Is there a gap in a four-state chain with the moves 03 ↔ 21 ↔ 30, 11 ↔ 20, 13 ↔ 31 and 23 ↔ 32?

Each site of an infinite chain has the states |0⟩, |1⟩, |2⟩, |3⟩, and H = Σhᵢ, where hᵢ acts on 2 consecutive sites as 3P₁ + P₂ + P₃ + 3P₄ + (1/2)P₅, with orthogonal projectors on
P₁: 2|03⟩ − 3|21⟩ − |30⟩
P₂: 2|11⟩ − |20⟩
P₃: |13⟩ − 2|31⟩
P₄: |23⟩ − 2|32⟩
P₅: the span of |02⟩, |22⟩, |33⟩
Bound Δ, the infimum of the positive spectrum over all finite defects and domain walls between zero-energy states.

All bounds are rounded outwards (lower ones down, upper ones up).

The moves conserve the count N(1) + 2N(2) + 3N(3). Up to period 3, the repeating patterns on which no term acts are 0, 01 and 001.

On 3 sites, h₁+h₂ splits the strings on which it acts into connected classes. Those with the lowest nonzero levels are:
003 021 030 210 300: [[12,−18,−6,0,0], [−18,34,9,0,0], [−6,9,15,−18,−6], [0,0,−18,27,9], [0,0,−6,9,3]]/14, characteristic polynomial x²(196x³ − 1274x² + 2127x − 297), eigenvalues 0 (×2), 0.153, 2.74, 3.61
013 031 211 220 301: [[14,−28,0,0,0], [−28,116,−90,0,−30], [0,−90,191,−28,45], [0,0,−28,49,0], [0,−30,45,0,15]]/70, characteristic polynomial x(350x⁴ − 1925x³ + 2510x² − 965x + 54), eigenvalues 0, 0.0671, 0.570, 1.06, 3.80
033 213 231 303 321 330: [[95,−90,0,−30,0,0], [−90,149,−28,45,0,0], [0,−28,98,0,−84,0], [−30,45,0,75,−90,−30], [0,0,−84,−90,303,45], [0,0,0,−30,45,50]]/70, eigenvalues 0.257, 0.309, 0.576, 1.24, …
111 120 201: [[8,−2,−2], [−2,1,0], [−2,0,1]]/5, eigenvalues 0, 1/5, 9/5
113 131 203 221 230 311 320: [[70,−28,−28,0,0,0,0], [−28,70,0,0,0,−28,0], [−28,0,74,−90,−30,0,0], [0,0,−90,170,45,0,0], [0,0,−30,45,57,0,−84], [0,−28,0,0,0,112,−28], [0,0,0,0,−84,−28,182]]/70, eigenvalues 0.00669, 0.142, 0.618, 1.27, …

Lower bounds. Let εₘ be the least nonzero level of m consecutive terms with open ends. Terms more than 1 apart commute, so their products are ≥ 0, and ‖h‖ ≤ 3. Squaring the block and adding its translates, as Knabe did, then gives Δ ≥ (mεₘ − 3)/(m − 1), which no length below makes positive. A semidefinite program also looks for a γ for which H² − γH splits into positive m-term pieces and positive distant products, so Δ ≥ γ.
m | largest matrix | εₘ ≥ | in the class of | unknowns in the program | γ | seconds
2 | 7 | 0.00669 | 113 | 7 | fails (≈ −1.1) | 0.05
3 | 16 | 0.00499 | 1113 | 115 | fails (≈ −0.20) | 0.1
4 | 46 | 0.00465 | 11103 | – | not run | 0.1
5 | 121 | 0.00243 | 110123 | – | not run | 0.4

Upper bounds. H maps a finite defect in such patterns only to other shapes and positions of it, and any positive level among these is at least Δ (z is the Bloch phase per step, tried at ±1). A search of dozens of defects for low levels gave these examples:
- …000 2 000… and …000 11 000… form a closed class, which stays in place. On it 10H = [[7,−4], [−4,8]]. Here the lowest level is (15 − √65)/20 ≤ 0.3469.
- …000 3 000… and …000 21 000… form a closed class, which travels in steps of 1. On it 14H = [[15−6z−6z⁻¹,−18+9z⁻¹], [−18+9z,34]]. At z = 1 the lowest level is (37 − √1285)/28 ≤ 0.04119.
- …0101 3 0101…, …1010 3 1010…, …0101 21 1010… and …0101 220 0101… form a closed class, which travels in steps of 2. On it 70H = [[29,−28−30z⁻¹,45,0], [−28−30z,116,−90z,0], [45,−90z⁻¹,191,−28], [0,0,−28,49]]. Its rank is 3 at z = 1, with null vector (2, 1, 0, 0), but 4 at z = −1. So a band rises continuously from zero, as about 0.13 times the squared change in wave number.

Hence Δ = 0, and no block of any length could give a positive bound.